Free energy of the spin-½ XY ferromagnet on the honeycomb lattice at T = 3

The infinite honeycomb lattice has sites A and B in each cell (x,y). The bonds are A–B, A–B(−1,0), A–B(0,−1) and their translates, where a bare letter means cell 0. Each site has Pauli matrices X, Y, Z, and H is the sum of −XᵢXⱼ − YᵢYⱼ over bonds. Bound f = −T ln tr e^(−H/T) per site.

Bounds are rounded outwards (lower ones down, upper ones up). Gaps and their scale Δ come from the printed numbers, and Δ is rounded up.

Cover the lattice with copies of a tile of N sites. The product of their Gibbs states gives Nf ≤ −T ln tr e^(−H_tile/T) + ⟨cut bonds⟩ (Gibbs–Bogoliubov). For a lower bound, put bonds related by H's symmetries in one class, and divide each coupling in the tile by the share of its class that the tiles keep. H is then the mean of that tiling's symmetric images, and as f is concave in H, Nf is at least the scaled tile's free energy.

The tile 1 = A, 2 = B has these levels, with Sᶻ = ΣZᵢ/2.
Sᶻ = 0: on ↑↓, ↓↑, [0, −2; −2, 0] gives −2, 2
Sᶻ = ±1: 0
The trace is e^(2/3) + 2 + e^(−2/3) ≈ 4.4612, and the cut bonds average zero, so f ≤ −2.2431. Scaling 1–2 by 3 makes the trace e^(2) + 2 + e^(−2) ≈ 9.524, so f ≥ −3.3808.

The tile 1 = B(0,−1), 2 = A, 3 = B, 4 = A(0,1), repeated by (1,0) and (0,2), has these levels.
Sᶻ = 0: on ↑↑↓↓, ↑↓↑↓, ↑↓↓↑, ↓↑↑↓, ↓↑↓↑, ↓↓↑↑, [0, −2, 0, 0, 0, 0; −2, 0, −2, −2, 0, 0; 0, −2, 0, 0, −2, 0; 0, −2, 0, 0, −2, 0; 0, 0, −2, −2, 0, −2; 0, 0, 0, 0, −2, 0] gives −2√5, −2, 0 (×2), 2, 2√5
Sᶻ = ±1: on ↑↑↑↓, ↑↑↓↑, ↑↓↑↑, ↓↑↑↑, [0, −2, 0, 0; −2, 0, −2, 0; 0, −2, 0, −2; 0, 0, −2, 0] gives −1 − √5, 1 − √5, −1 + √5, 1 + √5
Sᶻ = ±2: 0
The trace is e^(1.49) + 2e^(1.08) + e^(2/3) + 2e^(0.41) + 4 + … ≈ 22.03, so f ≤ −2.3193. Scaling 1–2, 2–3, 3–4 by 2 makes the trace e^(2.98) + 2e^(2.16) + e^(4/3) + 2e^(0.82) + 4 + … ≈ 50.79, so f ≥ −2.9458.

The tile 1 = B, 2 = A(1,0), 3 = B(1,0), 4 = A(0,1), 5 = B(0,1), 6 = A(1,1), repeated by (3,0) and (1,1), has these levels.
Sᶻ = 0: −8, −4 (×4), −2 (×4), 0 (×2), 2 (×4), 4 (×4), 8
Sᶻ = ±1: −4√3, −2√3 (×4), 0 (×5), 2√3 (×4), 4√3
Sᶻ = ±2: on ↑↑↑↑↑↓, ↑↑↑↑↓↑, ↑↑↑↓↑↑, ↑↑↓↑↑↑, ↑↓↑↑↑↑, ↓↑↑↑↑↑, [0, −2, 0, −2, 0, 0; −2, 0, −2, 0, 0, 0; 0, −2, 0, 0, 0, −2; −2, 0, 0, 0, −2, 0; 0, 0, 0, −2, 0, −2; 0, 0, −2, 0, −2, 0] gives −4, −2 (×2), 2 (×2), 4
Sᶻ = ±3: 0
The trace is e^(8/3) + 2e^(2.31) + 6e^(4/3) + 8e^(1.15) + 8e^(2/3) + … ≈ 120.74, so f ≤ −2.3968. Scaling 1–2, 2–3, 1–4, 4–5, 3–6, 5–6 by 3/2 makes the trace e^(4) + 2e^(3.46) + 6e^(2) + 8e^(1.73) + 8e^(1) + … ≈ 249.04, so f ≥ −2.7589.

These are the bounds from the most compact tiles found, with times that leave out that search.
N | bonds kept | f ≥ | f ≤ | time
2 | 1 of 3 | −3.3808 | −2.2431 | <0.01 s
4 | 3 of 6 | −2.9458 | −2.3193 | <0.01 s
6 | 6 of 9 | −2.7589 | −2.3968 | 0.01 s
10 | 11 of 15 | −2.6980 | −2.4257 | 0.1 s

Now order the sites by y, then x, then letter. Give each a shield, a few earlier sites, and let h be its bonds to earlier sites. By strong subadditivity, f is at least the mean over sites of ⟨h⟩ − T[S(site and shield) − S(shield)]. Each term alone is at least −T ln λmax(R), where R is e^(−h/T) traced over the site.
A has the earlier neighbours B(−1,0), B(0,−1), and R has eigenvalues 2.000, 2.478 (×2), 2.957. Its shield then grows by B(1,−1), B(2,−1), B(3,−1).
B has the earlier neighbour A, and R = 2.231. Its shield then grows by B(1,−1), B(−1,0), B(2,−1), B(3,−1).
So −(3/2) ln(2.957 × 2.231) gives f ≥ −2.83. The Markov entropy decomposition instead minimizes that mean over density matrices that agree wherever their images under H's symmetries overlap, with shields grown to k sites. Its gap to the best tiling's f ≤ −2.4257 is given relative to Δ = 0.482, the most that the best lower bound lets f lie below −T ln 2.
k | unknown averages | f ≥ | gap/Δ | time
1 | 4 | −2.6792 | 53% | 0.08 s
2 | 6 | −2.5903 | 34% | 0.06 s
3 | 19 | −2.5643 | 29% | 0.09 s
4 | 102 | −2.5610 | 28% | 0.2 s
5 | 455 | −2.5610 | 28% | 2 s

These are some uncertified averages in the density matrices that attain those bounds, with a dash where none of them holds the sites.
average | k = 1 | k = 2 | k = 5
⟨XX⟩ on A, B | 0.380 | 0.339 | 0.310
⟨XX⟩ on B(−1,0), B(0,−1) | 0.574 | 0.227 | 0.100
⟨XX⟩ on A, B(1,−1) | – | 0.473 | 0.055

For comparison, the high-temperature series −T ln 2 − (3/2)T⁻¹ + (5/4)T⁻³ is no bound. It is set beside the bounds on f here.
T | k = 4 ≥ | tiles ≤ | series
12 | −8.443 | −8.409 | −8.442
6 | −4.407 | −4.339 | −4.403
3 | −2.561 | −2.425 | −2.533
3/2 | −1.921 | −1.652 | −1.669
3/4 | −1.866 | −1.440 | 0.443